19 free fermions in a dodecomino

· · A · ·
B C D · ·
E F G H I
· J K L ·

A to L are unit squares. Spinless fermions fill the lowest 19 levels λₙ of the continuum −∇² in their union, which has hard walls. Bound each level and the total energy. How evenly do they spread?

Bounds are rounded outwards (lower ones down, upper ones up). Gaps and percentages come from the printed bounds.

With area 12, the Li–Yau bound on the sum is 2π×19²/12 ≥ 189.0. Cutting the region into rectangles, and freeing each side that isn't entirely wall, lowers every level. A rectangle's levels are π² times the sum of (half-waves/length)² along x and y:

piece | size | hard on | levels/π²
A | 1×1 | left, right, top | 1 + (1/2)² = 5/4; too high: 1 + (3/2)² = 13/4
BE | 1×2 | left, bottom, top | (1/2)² + (1/2)² = 1/2; (1/2)² + 1 = 5/4; too high: (1/2)² + (3/2)² = 5/2
CDFGJK | 2×3 | bottom | 0 + (1/6)² = 1/36; 0 + (1/2)² = 1/4; (1/2)² + (1/6)² = 5/18; (1/2)² + (1/2)² = 1/2; 0 + (5/6)² = 25/36; (1/2)² + (5/6)² = 17/18; 1 + (1/6)² = 37/36; 1 + (1/2)² = 5/4; 0 + (7/6)² = 49/36; (1/2)² + (7/6)² = 29/18; 1 + (5/6)² = 61/36; too high: 0 + (3/2)² = 9/4
HL | 1×2 | bottom, top | 0 + (1/2)² = 1/4; 0 + 1 = 1; 1 + (1/2)² = 5/4; 1 + 1 = 2; too high: 0 + (3/2)² = 9/4
I | 1×1 | right, bottom, top | (1/2)² + 1 = 5/4; too high: (3/2)² + 1 = 13/4

Hard partitions raise every level:

piece | size | levels/π²
A | 1×1 | 1 + 1 = 2; too high: 1 + 2² = 5
BCDEFG | 3×2 | (1/3)² + (1/2)² = 13/36; (2/3)² + (1/2)² = 25/36; (1/3)² + 1 = 10/9; 1 + (1/2)² = 5/4; (2/3)² + 1 = 13/9; 1 + 1 = 2; (4/3)² + (1/2)² = 73/36; (1/3)² + (3/2)² = 85/36; (2/3)² + (3/2)² = 97/36; (4/3)² + 1 = 25/9; (5/3)² + (1/2)² = 109/36; 1 + (3/2)² = 13/4; too high: (5/3)² + 1 = 34/9
HI | 2×1 | (1/2)² + 1 = 5/4; 1 + 1 = 2; (3/2)² + 1 = 13/4; too high: (1/2)² + 2² = 17/4
JKL | 3×1 | (1/3)² + 1 = 10/9; (2/3)² + 1 = 13/9; 1 + 1 = 2; (4/3)² + 1 = 25/9; too high: (5/3)² + 1 = 34/9

Crouzeix–Raviart levels μₙ on triangles of diameter at most h give 1/λₙ ≤ 1/μₙ + (0.1893h)² (Liu). This proves λ₂₁ ≥ 28.9, which lets the Lehmann–Goerisch method turn 20 piecewise polynomial Ritz functions into lower bounds. Level by level, there are four lower bounds and two upper ones:

n | ≥ cut | ≥ enclosing 5×4 box | ≥ Liu | ≥ Lehmann | ≤ Ritz | ≤ partitioned
1 | 0.27 | 1.01 | 2.26 | 2.27615 | 2.27617 | 3.57
2 | 2.46 | 2.19 | 4.27 | 4.28702 | 4.28703 | 6.86
3 | 2.46 | 2.86 | 6.52 | 6.56364 | 6.56367 | 10.97
4 | 2.74 | 4.04 | 6.66 | 6.69606 | 6.69607 | 10.97
5 | 4.93 | 4.16 | 9.86 | 9.93337 | 9.93339 | 12.34
6 | 4.93 | 5.94 | 10.53 | 10.61636 | 10.61640 | 12.34
7 | 6.85 | 6.02 | 11.40 | 11.47514 | 11.47517 | 14.26
8 | 9.32 | 6.93 | 12.09 | 12.16744 | 12.16746 | 14.26
9 | 9.86 | 7.13 | 14.72 | 14.82143 | 14.82145 | 19.74
10 | 10.14 | 8.78 | 14.91 | 15.00714 | 15.00717 | 19.74
11 | 12.33 | 9.10 | 15.45 | 15.55512 | 15.55515 | 19.74
12 | 12.33 | 10.26 | 18.52 | 18.70154 | 18.70160 | 19.74
13 | 12.33 | 10.48 | 19.04 | 19.22536 | 19.22542 | 20.02
14 | 12.33 | 11.44 | 19.60 | 19.73920 | 19.73921 | 23.31
15 | 12.33 | 11.86 | 20.95 | 21.14951 | 21.14957 | 26.60
16 | 13.43 | 12.33 | 22.68 | 22.92126 | 22.92143 | 27.42
17 | 15.90 | 13.42 | 25.02 | 25.35764 | 25.35810 | 27.42
18 | 16.72 | 14.82 | 25.40 | 25.65133 | 25.65199 | 29.89
19 | 19.73 | 15.42 | 26.31 | 26.61135 | 26.61223 | 32.08

Below, bracketing sums the cut and partitioned columns, and the finer Liu row and the last row sum theirs. The other rows are separate runs. Rows with a polynomial degree use Lehmann–Goerisch and Ritz, on meshes that are plain or graded towards the re-entrant corners. Liu's totals are compared with the last upper bound.

method | size | total ≥ | total ≤ | gap/upper | time
bracketing | 5 and 4 pieces | 181 | 352 | 49% | –
Liu, h = 0.35 | 540 edges | 256.1 | – | 11% | 60 ms
Liu, h = 0.088 | 9072 edges | 286.1 | – | 0.92% | 1.3 s
degree 2 | 157 functions | 222 | 301 | 26% | 20 ms
degree 3 | 379 functions | 284.6 | 289.5 | 1.7% | 30 ms
degree 3, graded | 787 functions | 286.8 | 289.1 | 0.80% | 50 ms
degree 5, graded | 3431 functions | 288.7560 | 288.7587 | 0.00094% | 0.3 s

A uniform gas would have 1.58 particles per unit area. The trial determinant has these densities, uncertified:

   ·    · 1.01    ·    ·
1.36 1.77 1.62    ·    ·
1.36 2.14 2.15 1.81 1.13
   · 1.36 1.80 1.49    ·